A sum of squares for a Kitaev–Γ model on an open chain of four sites

Each site has a spin ½ with Pauli matrices X, Y, Z, and a string is a product of these. Enclose the lowest eigenvalue E₀ of
  (a) H = −4X₁X₂ − Z₂Z₃ − 4X₃X₄ + Y₁Z₂ + Z₁Y₂ + 2X₂Y₃ + 2Y₂X₃ + Y₃Z₄ + Z₃Y₄
  (b) H = −2X₁X₂ − 2Z₂Z₃ − 2X₃X₄ − Y₁Z₂ − Z₁Y₂ + 2X₂Y₃ + 2Y₂X₃ − Y₃Z₄ − Z₃Y₄

Bounds are rounded outwards (lower ones down, upper ones up). Unless stated otherwise, percentages come from the rounded numbers as printed.

(a) Giving each term its own lowest eigenvalue, E₀ ≥ −17. The aim is to write the energy as a constant plus squares A†A, whose means cannot be negative. H is unchanged by the site permutation (1 4)(2 3). Average the ground state over the group that this generates, and write ≃ between operators that then have equal means. Then H ≃ −8X₁X₂ − Z₂Z₃ + 2Y₁Z₂ + 2Z₁Y₂ + 4Y₂X₃. In A†A, two strings with real coefficients leave a cross term only if they commute, and a relative factor i reverses that. Take
  A₁ = 4Z₂Z₃ − X₂Y₃ + 2Y₂X₃ + iX₂Z₃X₄ − 4iZ₂Y₃X₄ − 2X₂Z₄
    A₁†A₁ = 42 + 16X₂Y₃ − 30X₃X₄ − 4Z₂Z₃ + 4Y₃Z₄ + 4Z₃Y₄ ≃ 42 + 16Y₂X₃ − 30X₁X₂ − 4Z₂Z₃ + 4Z₁Y₂ + 4Y₁Z₂
Let W = A₁†A₁, and compare it with the energy term by term:
operator | coefficient in W | in 4H
X₁X₂ | −30 | −32
Z₂Z₃ | −4 | −4
Y₁Z₂ | 4 | 8
Z₁Y₂ | 4 | 8
Y₂X₃ | 16 | 16
1 | 42 | 0
So 4H ≃ W − 42 − 2X₁X₂ + 4Y₁Z₂ + 4Z₁Y₂. As ⟨W⟩ ≥ 0 and no string's mean exceeds 1 in size, E₀ ≥ (−42 − 2 − 4 − 4)/4 = −13.

For an upper bound, start from the state with X₁X₂ = X₃X₄ = 1, Z₁Y₂ = Z₃Y₄ = −1. With c = cos θ and s = sin θ, U = exp(iθG/2) has U†PU = cP + i·sPG if P anticommutes with G. Apply U in turn for
  G = X₁Z₂X₃, c₁ = 24/25, s₁ = 7/25
  G = X₂Z₃X₄, c₂ = 24/25, s₂ = 7/25
Only products of the fixed strings have nonzero means in the starting state, so ⟨X₁X₂⟩ = c₁ = 24/25, ⟨Z₂Z₃⟩ = s₁s₂ = 49/625, ⟨X₃X₄⟩ = c₂ = 24/25, ⟨Y₁Z₂⟩ = ⟨Z₃Y₄⟩ = −c₁c₂ = −576/625, ⟨Z₁Y₂⟩ = −c₂ = −24/25, ⟨X₂Y₃⟩ = −s₂ = −7/25, ⟨Y₂X₃⟩ = −s₁ = −7/25, ⟨Y₃Z₄⟩ = −c₁ = −24/25. This gives ⟨H⟩ = −4·(24/25) − 49/625 − 4·(24/25) − 576/625 − 24/25 + 2·(−7/25) + 2·(−7/25) − 24/25 − 576/625 = −12.6416.

Hence −13 ≤ E₀ ≤ −12.6416, a gap of 2.8% of the trial energy's depth below the spectrum's mean (at 0). Numerically (uncertified) E₀ ≈ −12.7082, so the lower bound has 81% of the slack.

(b) Term by term, E₀ ≥ −14. Average as before. Then H ≃ −4X₁X₂ − 2Z₂Z₃ − 2Y₁Z₂ − 2Z₁Y₂ + 4Y₂X₃. Take
  A₁ = 3 + 6X₂Y₃ − 8iX₂X₃Y₄ + 3Z₂Y₄
    A₁†A₁ = 118 + 36X₂Y₃ + 18Z₂Y₄ − 96Z₃Y₄ + 48Y₂X₃ ≃ 118 + 84Y₂X₃ + 18Y₁Z₃ − 96Y₁Z₂
  A₂ = 3 + 8X₂Y₃ − 2Y₂X₃ − 2iZ₁Z₂Y₃ + 4iX₂Z₃X₄ − Y₁Z₃
    A₂†A₂ = 98 + 48X₂Y₃ − 12Y₂X₃ − 6Y₁Z₃ − 32Z₂Z₃ − 32Z₁Y₂ − 64X₃X₄ + 16Z₁Y₂X₃X₄ ≃ 98 + 36Y₂X₃ − 6Y₁Z₃ − 32Z₂Z₃ − 32Z₁Y₂ − 64X₁X₂ + 16Z₁Y₂X₃X₄
Let W = A₁†A₁ + 3A₂†A₂:
operator | in W | in 48H
X₁X₂ | 3·(−64) = −192 | −192
Z₂Z₃ | 3·(−32) = −96 | −96
Y₁Z₂ | −96 | −96
Z₁Y₂ | 3·(−32) = −96 | −96
Y₂X₃ | 84 + 3·36 = 192 | 192
Y₁Z₃ | 18 + 3·(−6) = 0 | 0
Z₁Y₂X₃X₄ | 3·16 = 48 | 0
1 | 118 + 3·98 = 412 | 0
So 48H ≃ W − 412 − 48Z₁Y₂X₃X₄. Thus E₀ ≥ (−412 − 48)/48 = −115/12 ≥ −9.5834.

For an upper bound, take these blocks side by side (unnormalized, with Z = 1 on ↑):
  |↑⟩ − |↓⟩ on site 1, with ⟨X₁⟩ = −1, ⟨Y₁⟩ = ⟨Z₁⟩ = 0
  7|↑↑↑⟩ + 2i|↑↑↓⟩ + 3i|↑↓↑⟩ + 2|↑↓↓⟩ − 3|↓↑↑⟩ − 2i|↓↑↓⟩ − 7i|↓↓↑⟩ − 2|↓↓↓⟩ on sites 2, 3 and 4, with ⟨X₂⟩ = ⟨X₂Y₃⟩ = −25/33, ⟨Y₂⟩ = ⟨Z₂⟩ = 0, ⟨Y₂X₃⟩ = −20/33, ⟨Z₂Z₃⟩ = ⟨X₃X₄⟩ = ⟨Z₃Y₄⟩ = 20/33, ⟨Y₃Z₄⟩ = 25/33
A term's mean is the product of its parts' means in the blocks. This gives ⟨H⟩ = −2·(−1)·(−25/33) − 2·(20/33) − 2·(20/33) + 2·(−25/33) + 2·(−20/33) − 25/33 − 20/33 = −265/33 ≤ −8.0303.

Hence −9.5834 ≤ E₀ ≤ −8.0303, a gap of 19% of the trial energy's depth below the spectrum's mean (at 0). Numerically E₀ ≈ −9.4833, so the upper bound has 94% of the slack. Of the unrounded lower bound's slack in the ground state, in shares rounded to add up, the squares in turn hold 74%, 26%, and the leftover terms 0%.